Conserved strings in a compass model on a tetrahedron

Each site has a spin ½ with Pauli matrices X, Y, Z, and a string is a product of these. Find the lowest eigenvalue E₀, and the next, of
  (a) H = 3Z₁Z₂ + 2X₁X₃ + 2Y₁Y₄ + 3Y₂Y₃ + 3X₂X₄ + 2Z₃Z₄
  (b) H = X₁X₂ + Z₁Z₃ + Y₁Y₄ + 2Y₂Y₃ + 2Z₂Z₄ + 2X₃X₄
  (c) H = X₁X₂ + 2Y₁Y₃ + Z₁Z₄ + 2Z₂Z₃ − 3Y₂Y₄ + 2X₃X₄

Lower bounds are rounded down. Percentages come from the rounded numbers as printed.

(a) A sum Σ aP of mutually anticommuting strings squares to Σ a², so it is at least −√(Σ a²). Splitting the terms into such groups,
  3Z₁Z₂ + 3Y₂Y₃ + 3X₂X₄ ≥ −√(9 + 9 + 9) = −3√3
  2X₁X₃ + 2Z₃Z₄ + 2Y₁Y₄ ≥ −√(4 + 4 + 4) = −2√3
and E₀ ≥ −5√3 ≥ −8.6603.

The independent strings q₁ = X₁X₂X₃X₄ and q₂ = Z₁Z₂Z₃Z₄ commute with each other and with every term, so each can be set to ±1. Since Z₃Z₄ = q₂·Z₁Z₂, X₂X₄ = q₁·X₁X₃, Y₂Y₃ = q₁q₂·Y₁Y₄,
  H = (3 + 2q₂)Z₁Z₂ + (2 + 3q₁)X₁X₃ + (2 + 3q₁q₂)Y₁Y₄.
Here Z₁Z₂, X₁X₃ and Y₁Y₄ anticommute. In a sector their sum is traceless, and gives a square root with either sign.

Each row is a sector. Its lowest level is the constant, if any, minus the length of each vector of coefficients.
q₁ q₂ | coefficients of Z₁Z₂, X₁X₃, Y₁Y₄ | lowest level
+ + | (5, 5, 5) | −5√3 ≈ −8.660
+ − | (1, 5, −1) | −3√3 ≈ −5.196
− + | (5, −1, −1) | −3√3 ≈ −5.196
− − | (1, −1, 5) | −3√3 ≈ −5.196

Each choice of the q's and of the roots' signs holds two states. So E₀ = −5√3 ≈ −8.6603, with two states. The next level is −3√3, and the gap is 2√3 ≈ 3.4641. The first bound was already exact.

(b) Grouping the terms,
  X₁X₂ + Z₁Z₃ + Y₁Y₄ ≥ −√(1 + 1 + 1) = −√3
  2Y₂Y₃ + 2X₃X₄ + 2Z₂Z₄ ≥ −√(4 + 4 + 4) = −2√3
and E₀ ≥ −3√3 ≥ −5.1962.

Since X₃X₄ = q₁·X₁X₂, Z₂Z₄ = q₂·Z₁Z₃, Y₂Y₃ = q₁q₂·Y₁Y₄,
  H = (1 + 2q₁)X₁X₂ + (1 + 2q₂)Z₁Z₃ + (1 + 2q₁q₂)Y₁Y₄.
Here X₁X₂, Z₁Z₃ and Y₁Y₄ anticommute. In a sector their sum is traceless, and gives a square root with either sign.

q₁ q₂ | coefficients of X₁X₂, Z₁Z₃, Y₁Y₄ | lowest level
+ + | (3, 3, 3) | −3√3 ≈ −5.196
+ − | (3, −1, −1) | −√11 ≈ −3.317
− + | (−1, 3, −1) | −√11 ≈ −3.317
− − | (−1, −1, 3) | −√11 ≈ −3.317

Each choice of the q's and of the roots' signs holds two states. So E₀ = −3√3 ≈ −5.1962, with two states. The next level is −√11, and the gap is 3√3 − √11 ≈ 1.8795. The first bound was already exact.

(c) Grouping the terms,
  X₁X₂ + 2Y₁Y₃ + Z₁Z₄ ≥ −√(1 + 4 + 1) = −√6
  2Z₂Z₃ + 2X₃X₄ − 3Y₂Y₄ ≥ −√(4 + 4 + 9) = −√17
and E₀ ≥ −√6 − √17 ≥ −6.5726.

Since X₃X₄ = q₁·X₁X₂, Y₂Y₄ = q₁q₂·Y₁Y₃, Z₂Z₃ = q₂·Z₁Z₄,
  H = (1 + 2q₁)X₁X₂ + (2 − 3q₁q₂)Y₁Y₃ + (1 + 2q₂)Z₁Z₄.
Here X₁X₂, Y₁Y₃ and Z₁Z₄ anticommute. In a sector their sum is traceless, and gives a square root with either sign.

q₁ q₂ | coefficients of X₁X₂, Y₁Y₃, Z₁Z₄ | lowest level
+ + | (3, −1, 3) | −√19 ≈ −4.359
+ − | (3, 5, −1) | −√35 ≈ −5.916
− + | (−1, 5, 3) | −√35 ≈ −5.916
− − | (−1, −1, −1) | −√3 ≈ −1.732

Each choice of the q's and of the roots' signs holds two states. So E₀ = −√35 ≈ −5.9161, with four states. The next level is −√19, and the gap is −√19 + √35 ≈ 1.5572. The first bound was 11% too low.